Three lower bounds compared for a quadratic-plus-quartic potential in two dimensions

(a) A particle in two dimensions has H = −∇² + V with V = 9r⁴ + 9r² (ħ²/2m = 1). E₀ is its lowest energy. Bound E₀ by a solvable potential, by a factorization and by Temple's inequality.
(b) E₀ is its lowest energy with angular momentum ℓ = 1. The rest is as in (a).

Bounds are rounded outwards (lower ones down, upper ones up), and energy variances are rounded up. Gaps, percentages and ratios of misses come from the rounded numbers as printed.

(a) The ground state has no node, so work among radial states. Here ∇²ψ = ψ″ + ψ′/r, with weight r.

The harmonic potential V₀ = 121r²/9 has levels eₙ = (11/3)(4n + 2). Since
  V − V₀ + 5/9 = 9r⁴ − 40r²/9 + 5/9 = 9(r² − 20/81)² + 5/729 ≥ 0
min–max gives E₀ ≥ 22/3 − 5/9 = 61/9.

For real W(r), integrating ‖ψ′ + Wψ‖² by parts gives H = A†A + U, with A = d/dr + W and U = V + div W − W², where div W = W′ + W/r (it is enough to treat ψ that vanish near r = 0). As A†A ≥ 0, E₀ ≥ inf U, and a number lies under U if the difference can be written with no negative term. With W = br² + ar, U = (9 − b²)r⁴ − 2abr³ + (9 − a²)r² + 3br + 2a, and inf U is largest near a = 3.55 and b = 0.697. For W = 7r²/12 + 43r/12,
  div W = 7r/4 + 43/6 and W² = 49r⁴/144 + 301r³/72 + 1849r²/144
  U = 1247r⁴/144 − 301r³/72 − 553r²/144 + 7r/4 + 43/6
  U − 176/25 = r(r − 3/5)²(1247r/144 + 559/90) + (223/450)(r − 1/2)² + 43r/4500 + 1/360 ≥ 0
so E₀ ≥ 176/25 = 7.04.

Let E₁ be the next level in this sector. The harmonic potential V₀ = 25r² has levels eₙ = 5(4n + 2). Since
  V − V₀ + 64/9 = 9r⁴ − 16r² + 64/9 = 9(r² − 8/9)² ≥ 0
min–max gives E₁ ≥ 30 − 64/9 = 206/9. If E₁ ≥ ρ, then (H − E₀)(H − ρ) ≥ 0, so a state of mean energy η < ρ and variance σ² gives Temple's bounds η − σ²/(ρ − η) ≤ E₀ ≤ η.

For ψ = φ = e^(−9r²/4), (H − 9)ψ = (9r⁴ − 45r²/4)φ. Averaging over the normalized φ², ⟨rⁿ⁺²⟩/⟨rⁿ⟩ = (n + 2)/9, so ⟨r²⟩ = 2/9, ⟨r⁴⟩ = 8/81, ⟨r⁶⟩ = 16/243 and ⟨r⁸⟩ = 128/2187. Then
  (ψ, (H − 9)ψ) = ⟨9r⁴ − 45r²/4⟩ = 8/9 − 5/2 = −29/18
  ‖(H − 9)ψ‖² = ⟨81r⁸ − 405r⁶/2 + 2025r⁴/16⟩ = 128/27 − 40/3 + 25/2 = 211/54
so η = 9 − 29/18 = 133/18 and σ² = 211/54 − (29/18)² = 425/324. Thus E₀ ≥ 133/18 − (425/324)/(206/9 − 133/18) = 18341/2511 > 7.304.

So 7.304 ≤ E₀ ≤ 7.389, a gap of 1.2% of the zero-point energy. Numerically (uncertified) E₀ ≈ 7.3377. On the same scale the lower bounds 6.777, 7.040 and 7.304 miss it by 7.6%, 4.1% and 0.46%, and the upper by 0.70%. Here Temple's inequality comes 0.2977/0.0337 ≈ 8.8 times closer than the factorization.

(b) Writing ψ = re^(iθ)f(r) makes f a radial function in 4 dimensions, with ∇²f = f″ + 3f′/r and weight r³.

The harmonic potential V₀ = 16r² has levels eₙ = 4(4n + 4). Since
  V − V₀ + 11/8 = 9r⁴ − 7r² + 11/8 = 9(r² − 7/18)² + 1/72 ≥ 0
min–max gives E₀ ≥ 16 − 11/8 = 117/8.

For real W(r), integrating ‖f′ + Wf‖² by parts gives H = A†A + U, with A = d/dr + W and U = V + div W − W², where div W = W′ + 3W/r (it is enough to treat f that vanish near r = 0). With W = kr² + br + a, U = (9 − k²)r⁴ − 2bkr³ + (−2ak − b² + 9)r² + (5k − 2ab)r + 4b − a² + 3a/r, and inf U is largest near a = 0.211, b = 2.90 and k = 1.69. For W = 5r²/3 + 35r/12 + 5/24,
  div W = 25r/3 + 35/3 + 5/(8r) and W² = 25r⁴/9 + 175r³/18 + 1325r²/144 + 175r/144 + 25/576
  U = 56r⁴/9 − 175r³/18 − 29r²/144 + 1025r/144 + 6695/576 + 5/(8r)
  r(U − 2981/192) = 56r⁵/9 − 175r⁴/18 − 29r³/144 + 1025r²/144 − 281r/72 + 5/8 = (r − 5/6)²[(r − 2/5)²(56r/9 + 45/8) + r²/1080 + 2r/45] + 193r³/10800 + 5r²/3888 ≥ 0
so E₀ ≥ 2981/192 > 15.5260.

The harmonic potential V₀ = 25r² has levels eₙ = 5(4n + 4). Since
  V − V₀ + 64/9 = 9r⁴ − 16r² + 64/9 = 9(r² − 8/9)² ≥ 0
min–max gives E₁ ≥ 40 − 64/9 = 296/9.

For f = (1 + 4r²/3)φ with φ = e^(−3r²), (H − 16)f = (12r⁶ − 27r⁴ + 47r²/3 − 8/3)φ. Averaging over the normalized φ², ⟨rⁿ⁺²⟩/⟨rⁿ⟩ = (n + 4)/12, so ⟨r²⟩ = 1/3, ⟨r⁴⟩ = 1/6, ⟨r⁶⟩ = 1/9, ⟨r⁸⟩ = 5/54, ⟨r¹⁰⟩ = 5/54 and ⟨r¹²⟩ = 35/324. Then
  ‖f‖² = ⟨16r⁴/9 + 8r²/3 + 1⟩ = 8/27 + 8/9 + 1 = 59/27
  (f, (H − 16)f) = ⟨16r⁸ − 24r⁶ − 55r⁴/9 + 109r²/9 − 8/3⟩ = 40/27 − 8/3 − 55/54 + 109/27 − 8/3 = −5/6
  ‖(H − 16)f‖² = ⟨144r¹² − 648r¹⁰ + 1105r⁸ − 910r⁶ + 3505r⁴/9 − 752r²/9 + 64/9⟩ = 140/9 − 60 + 5525/54 − 910/9 + 3505/54 − 752/27 + 64/9 = 25/27
so η = 16 + (−5/6)/(59/27) = 1843/118 and σ² = (25/27)/(59/27) − (45/118)² < 0.279. Thus E₀ ≥ 1843/118 − 0.279/(296/9 − 1843/118) > 15.6024.

So 15.6024 ≤ E₀ ≤ 15.6187, a gap of 0.10% of the height above the bottom of the well. Numerically (uncertified) E₀ ≈ 15.61374. On the same scale the lower bounds 14.6250, 15.5260 and 15.6024 miss it by 6.3%, 0.56% and 0.073%, and the upper by 0.032%. Here Temple's inequality comes 0.08774/0.01134 ≈ 7.7 times closer than the factorization.